Magnetization steps of spins 5/2 on a sawtooth chain of 3 triangles

All 7 sites have spin s = 5/2. H = Σ J Sᵢ·Sⱼ over 9 bonds:
J = 1 on 1–2, 1–3, 2–3, 3–4, 3–5, 4–5, 5–6, 5–7, 6–7
Bound the lowest energy E(S) of each total spin. With M the total Sᶻ, which M are provably the ground state's in H − hM?

Bounds on E(S) are rounded outwards (lower ones down, upper ones up), and the largest ε is rounded up. Gaps, steps and percentages come from the printed numbers.

The polarized state has E(35/2) = 9×6.25 = 56.25. A magnon Σ uᵢS⁻ᵢ lowers this by ε if εuᵢ = Σⱼ J sⱼ(uᵢ − uⱼ). Here Σⱼ J sⱼ is 5 on {1,2,4,6,7} and 10 on {3,5}, which leads to ε(ε − 15/2)²(ε² − 15ε + 75/4)(ε² − 15ε + 175/4) = 0. The largest ε is the top root of ε² − 15ε + 75/4, just under 13.6238. With each spin split into 2s spins 1/2, magnons are bosons whose hard cores and SᶻSᶻ repulsion (J > 0) only raise the energy, so E(35/2 − k) ≥ 56.25 − 13.6238k, and ε is the saturation field.

For S = 19/2, split H − 3.5M into solvable pieces, whose minima add up to a lower bound. S(A) sums the spins on the sites A. M′ is a piece's own M:
  0.5 S(1,2,3)² − 3.5M′ is least at spin 5/2: 0.5×8.75 − 3.5×(5/2) = −4.375; likewise S(5,6,7)²
  0.5 S(3,4,5)² is least at spin 1/2: 0.5×0.75 = 0.375
The pieces' fields total 3.5 on 1, 2, 3, 5, 6, 7; 0 on 4. The field missing on single spins costs at most 3.5×(5/2) = 8.75. Subtract the squares' s(s+1) terms, 39.375. The sum is −2×4.375 + 0.375 − 8.75 − 39.375 = −56.5, so at M = S, E(S) ≥ −56.5 + 3.5S.

A moment bound minimizes ⟨H⟩ requiring only ⟨O†O⟩ ≥ 0 for spin polynomials O of a given degree (at degree 3, scalars and vectors on connected sites), and that S² acts as S(S+1) in the moments used. From degree 2 it also uses two facts about a sector's lowest state: ⟨[H, Sᵢ·Sⱼ×Sₖ]⟩ = 0, and ⟨[O, [H, O]]⟩ ≥ 0 for O = Σ c Sᵢ·Sⱼ. At S = 19/2 the sizes are 7 (<0.1 s), 61 (<0.1 s) and 183 (<0.1 s) moments. Certified bounds on E(S), with the pieces retuned for each S:
S | multiplets | magnons ≥ | pieces ≥ | degree 1 ≥ | degree 2 ≥ | degree 3 ≥ | trial ≤
33/2 | 6 | 42.626 | 41.250 | 26.588 | 42.579 | 42.626 | 42.627
31/2 | 21 | 29.002 | 27.250 | 15.222 | 30.014 | 30.117 | 30.118
29/2 | 56 | 15.378 | 15.250 | 5.032 | 18.571 | 18.740 | 18.742
27/2 | 126 | 1.754 | 4.250 | −3.953 | 8.267 | 8.519 | 8.523
25/2 | 252 | −11.869 | −4.750 | −11.693 | −0.873 | −0.515 | −0.508
23/2 | 455 | −25.493 | −12.750 | −18.135 | −8.677 | −8.316 | −8.309
21/2 | 750 | −39.117 | −18.750 | −23.200 | −15.123 | −14.847 | −14.838
19/2 | 1140 | −52.741 | −23.250 | −27.022 | −20.251 | −20.053 | −20.043
17/2 | 1610 | −66.365 | −26.750 | −30.291 | −24.172 | −23.936 | −23.836
15/2 | 2121 | −79.988 | −30.250 | −33.060 | −27.439 | −27.145 | −26.913
13/2 | 2604 | −93.612 | −32.750 | −35.327 | −30.169 | −29.845 | −29.810
11/2 | 2975 | −107.236 | −35.250 | −37.094 | −32.386 | −32.031 | −31.839
9/2 | 3150 | −120.860 | −36.750 | −38.359 | −34.092 | −33.700 | −33.656
7/2 | 3060 | −134.484 | −38.250 | −39.120 | −35.266 | −34.846 | −34.588
5/2 | 2666 | −148.107 | −38.250 | −39.376 | −35.858 | −35.454 | −35.215
3/2 | 1974 | −161.731 | −38.250 | −39.115 | −35.782 | −35.484 | −35.445
1/2 | 1050 | −175.355 | −38.250 | −38.281 | −35.059 | −34.897 | −34.781

Relative to the spectrum's width, about 56.25 + 35.445 = 91.695, the worst gaps to the trial energies are 153% for magnons (at S = 1/2), 4.8% for pieces (at S = 23/2), 17% for degree 1 (at S = 33/2), 0.74% for degree 2 (at S = 7/2) and 0.28% for degree 3 (at S = 7/2).

M = S is lowest wherever its trial energy − hS is below the lower bound − hS′ of every other spin S′. That proves these steps below saturation:
  M = 5/2 between h = −35.215 + 35.484 = 0.269 and −34.846 + 35.215 = 0.369
  M = 7/2 between h = −34.588 + 35.454 = 0.866 and −33.7 + 34.588 = 0.888
  M = 9/2 between h = −33.656 + 34.846 = 1.19 and −32.031 + 33.656 = 1.625
  M = 11/2 between h = −31.839 + 33.7 = 1.861 and −29.845 + 31.839 = 1.994
  M = 13/2 between h = −29.81 + 32.031 = 2.221 and −27.145 + 29.81 = 2.665
  M = 15/2 between h = −26.913 + 29.845 = 2.932 and −23.936 + 26.913 = 2.977
  M = 17/2 between h = −23.836 + 27.145 = 3.309 and −20.053 + 23.836 = 3.783
  M = 19/2 between h = −20.043 + 23.936 = 3.893 and −14.847 + 20.043 = 5.196
  M = 21/2 between h = −14.838 + 20.053 = 5.215 and −8.316 + 14.838 = 6.522
  M = 23/2 between h = −8.309 + 14.847 = 6.538 and −0.515 + 8.309 = 7.794
  M = 25/2 between h = −0.508 + 8.316 = 7.808 and 8.519 + 0.508 = 9.027
  M = 27/2 between h = 8.523 + 0.515 = 9.038 and 18.74 − 8.523 = 10.217
  M = 29/2 between h = 18.742 − 8.519 = 10.223 and 30.117 − 18.742 = 11.375
  M = 31/2 between h = 30.118 − 18.74 = 11.378 and 42.626 − 30.118 = 12.508
  M = 33/2 between h = 42.627 − 30.117 = 12.51 and 56.25 − 42.627 = 13.623
The widest of these, at 3/5 of the full M, spans 9.6% of the saturation field. With the upper and lower bounds swapped, the same test shows that S = 1/2 is never lowest at any h ≥ 0. The table leaves M = 3/2 undecided.